Two electrons in a plane and a fixed charge of 1.5: bounding the angular correlation from both sides by a moment bootstrap

Electrons 1 and 2 move in the xy plane around a fixed nucleus of charge 1.5. Their distances from it are a and b, and from each other u, and ∇ acts on the coordinates of both. E is the ground-state energy. In atomic units
  H = −∇²/2 + V, with V = −3/(2a) − 3/(2b) + 1/u.
Take it as known from a trial state that E ≤ −6.0716. The trial state's other means are not bounds, however. The task is to bound the angular correlation in the exact state, without a basis set.

Use Hylleraas's coordinates s = a + b, t = a − b and u. Let p = ab, and let c = (a² + b² − u²)/(2ab) be the cosine of the angle at the nucleus. So V = 1/u − 3s/(2p), and the configurations are |t| ≤ u ≤ s. The lowest state is unique and has no nodes, so it is a function of s, t and u that is even in t. With Δ = ∇²,
  |∇s|² = 2, |∇t|² = 2, |∇u|² = 2, ∇s·∇t = 0, ∇s·∇u = s(1 − c)/u, ∇t·∇u = t(1 + c)/u, Δs = s/p, Δt = −t/p, Δu = 2/u.
The quantity to bound is the mean of O = c. In the trial state, which comes from a large variational calculation, this mean is about −0.075 (computed).

Let ψ be the lowest state, ⟨X⟩ the mean of X with weight |ψ|², and g = ∇ ln ψ. For any function f, ⟨f(H − E)⟩ = 0, which after integrating by parts reads
  ⟨f|g|²/2 + f(V − E) − Δf/4⟩ = 0.
For any vector field Y, integrating by parts gives
  ⟨Y·g + div Y/2⟩ = 0,
where div(h∇v) = ∇h·∇v + hΔv. Here Y and ∇f must stay bounded near the charges, have no jumps, and grow at most like a power, so that no boundary term is left. The bootstrap keeps a few of these identities, forgets that they come from a wave function, and allows any probability distribution of the configuration and of g that satisfies them. The bound is the most extreme mean of any allowed distribution. An identity that this distribution already satisfies can't improve it alone. One that it violates may not either, if other distributions tie with it. To prove a bound, add the identities with multipliers, so that f and Y become sums, and κ multiplies the virial theorem, ⟨|g|²/2 − V′/2⟩ = 0, where V′ is the derivative of V with respect to a dilation, which multiplies each term by its degree in length. Completing the square in g gives
  ⟨f(V − E) − κV′/2 − Δf/4 + div Y/2 − |Y|²/(2(f + κ))⟩ ≤ 0, provided that f ≥ 0 and f + κ ≥ 0.
As f ≥ 0, this stays true with E raised to −6.0716. Call the function in these brackets U. Then if O + U ≥ C everywhere, ⟨O⟩ ≥ C, and if O − U ≤ C everywhere, ⟨O⟩ ≤ C. “Proved” means that this was verified rigorously for all configurations by Bernstein subdivision. Proved bounds are rounded outwards. Limits are for ε → 0⁺, and a vanishing probability can still add to a mean that is large there. The distributions are rounded, so they meet even the kept identities only to within about 3% of their terms.

Each round scans a list of 25 simple identities for single additions, taking each f with its matching Y. It also looks for groups, by adding all the identities up to some degree and, if they gain, dropping the least useful in turn. It sets aside additions that gain too little, are numerically doubtful, or would bring more than 8 new identities or 18 in all. Of the rest it keeps the one with the largest estimate of ln(old gap/new gap)/(n + 1), even if another has a better bound. Here n is the number of identities added, and the gap is to the trial state's mean of O. Any other additions shown are picked afterwards, and only if their bounds are worse and don't nearly tie.

First the lower bound. Start with (1) and (2):
  (1) f = 1: ⟨|g|²⟩/2 + ⟨1/u⟩ − 3⟨s/p⟩/2 − E = 0.
  (2) Y = ∇s: ⟨∇s·g⟩ + ⟨s/p⟩/2 = 0.
These alone give nothing beyond the range of O itself (computed).

Round 1. Some of the candidate identities:
  (3) f = u: ⟨u|g|²⟩/2 − ⟨1/u⟩/2 + 1 − 3⟨su/p⟩/2 − E⟨u⟩ = 0.
  (4) Y = u∇s: ⟨u∇s·g⟩ + ⟨s(1 − c)/u⟩/2 + ⟨su/p⟩/2 = 0.
  (5) Y = ∇u: ⟨∇u·g⟩ + ⟨1/u⟩ = 0.
  (6) The virial theorem, from ⟨[H, G]⟩ = 0 for the generator G of dilations: ⟨|g|²⟩/2 + ⟨1/u⟩/2 − 3⟨s/p⟩/4 = 0.
Adding identities to those kept so far would give (computed):
  (3) and (4): no gain (meaning under about 1% of what is left to gain)
  (5): ⟨O⟩ ≥ −0.31
  (6): no gain
Keep (5). With f = 0.333 and Y = ∇s − 0.333∇u, ⟨O⟩ ≥ −0.32 is proved.
One more round was tried, but did not end in a better proved bound.

Now the upper bound. Start with (1) and (2).
These alone give nothing beyond the range of O itself (computed).

Round 1. Some of the candidate identities:
  (7) f = s: ⟨s|g|²⟩/2 + ⟨s/u⟩ − ⟨s/p⟩/4 − 3⟨s²/p⟩/2 − E⟨s⟩ = 0.
  (8) Y = s∇s: ⟨s∇s·g⟩ + 1 + ⟨s²/p⟩/2 = 0.
  (9) f = u²: ⟨u²|g|²⟩/2 − 2 + ⟨u⟩ − 3⟨su²/p⟩/2 − E⟨u²⟩ = 0.
  (10) Y = u²∇s: ⟨u²∇s·g⟩ + ⟨s(1 − c)⟩ + ⟨su²/p⟩/2 = 0.
  (11) Y = u∇u: ⟨u∇u·g⟩ + 2 = 0.
  (12) Y = t∇t: ⟨t∇t·g⟩ + 1 − ⟨t²/p⟩/2 = 0.
  (13) Y = s∇u: ⟨s∇u·g⟩ + ⟨s(3 − c)/u⟩/2 = 0.
Adding identities to those kept so far would give (computed):
  (7) and (8): no gain
  (9) and (10): no gain
  (6): no gain
  (4), (5), (6), (7), (8), (11), (12) and (13): ⟨O⟩ ≤ 0.32
  (5): no gain
Keep (4), (5), (6), (7), (8), (11), (12) and (13). Leaving one of them out would give, for example (computed):
  (4), (5), (7), (8), (11), (12) and (13) alone: ⟨O⟩ ≤ 0.45
  (4), (5), (6), (7), (8), (11) and (12) alone: ⟨O⟩ ≤ 0.51
With f = 0.4s, Y = (0.43 + 0.9s − 0.16u)∇s − 0.46t∇t + (0.14 − 0.4s + 0.53u)∇u and κ = 0.14, ⟨O⟩ ≤ 0.33 is proved.

Round 2. Some of the candidate identities:
  (14) Y = u²∇u: ⟨u²∇u·g⟩ + 3⟨u⟩ = 0.
  (15) Y = tu∇t: ⟨tu∇t·g⟩ + ⟨t²(1 + c)/u⟩/2 + ⟨u⟩ − ⟨t²u/p⟩/2 = 0.
  (16) f = t²: ⟨t²|g|²⟩/2 − 1 + ⟨t²/u⟩ + ⟨t²/p⟩/2 − 3⟨st²/p⟩/2 − E⟨t²⟩ = 0.
  (17) f = su: ⟨su|g|²⟩/2 + ⟨s(c − 2)/u⟩/2 + ⟨s⟩ − ⟨su/p⟩/4 − 3⟨s²u/p⟩/2 − E⟨su⟩ = 0.
  (18) f = s²: ⟨s²|g|²⟩/2 − 1 + ⟨s²/u⟩ − ⟨s²/p⟩/2 − 3⟨s³/p⟩/2 − E⟨s²⟩ = 0.
  (19) Y = su∇s: ⟨su∇s·g⟩ + ⟨s²(1 − c)/u⟩/2 + ⟨u⟩ + ⟨s²u/p⟩/2 = 0.
  (20) Y = s²∇s: ⟨s²∇s·g⟩ + 2⟨s⟩ + ⟨s³/p⟩/2 = 0.
  (21) Y = t²∇s: ⟨t²∇s·g⟩ + ⟨st²/p⟩/2 = 0.
Adding identities to those kept so far would give (computed):
  (9), (10), (14), (15), (16), (17), (18) and (19): ⟨O⟩ ≤ 0.10
  (18) and (20): no gain
  (16) and (21): no gain
  (3): ⟨O⟩ ≤ 0.29
  (9) and (10): no gain
Keep (9), (10), (14), (15), (16), (17), (18) and (19). Leaving one of them out would give, for example (computed):
  (9), (10), (14), (15), (16), (17) and (18) alone: ⟨O⟩ ≤ 0.21
  (9), (10), (14), (15), (16), (17) and (19) alone: ⟨O⟩ ≤ 0.17
With f = 0.23s + 0.05s² + 1.35su + 0.05t² − 1.26u², Y = (0.521 + s − 0.16u + 3.6su − 3.2u²)∇s + (−0.54t − 0.17tu)∇t + (−0.085 + 0.36s − 0.49u − 0.072u²)∇u and κ = 0.27, ⟨O⟩ ≤ 0.112 is proved.

Together, −0.32 ≤ ⟨O⟩ ≤ 0.112.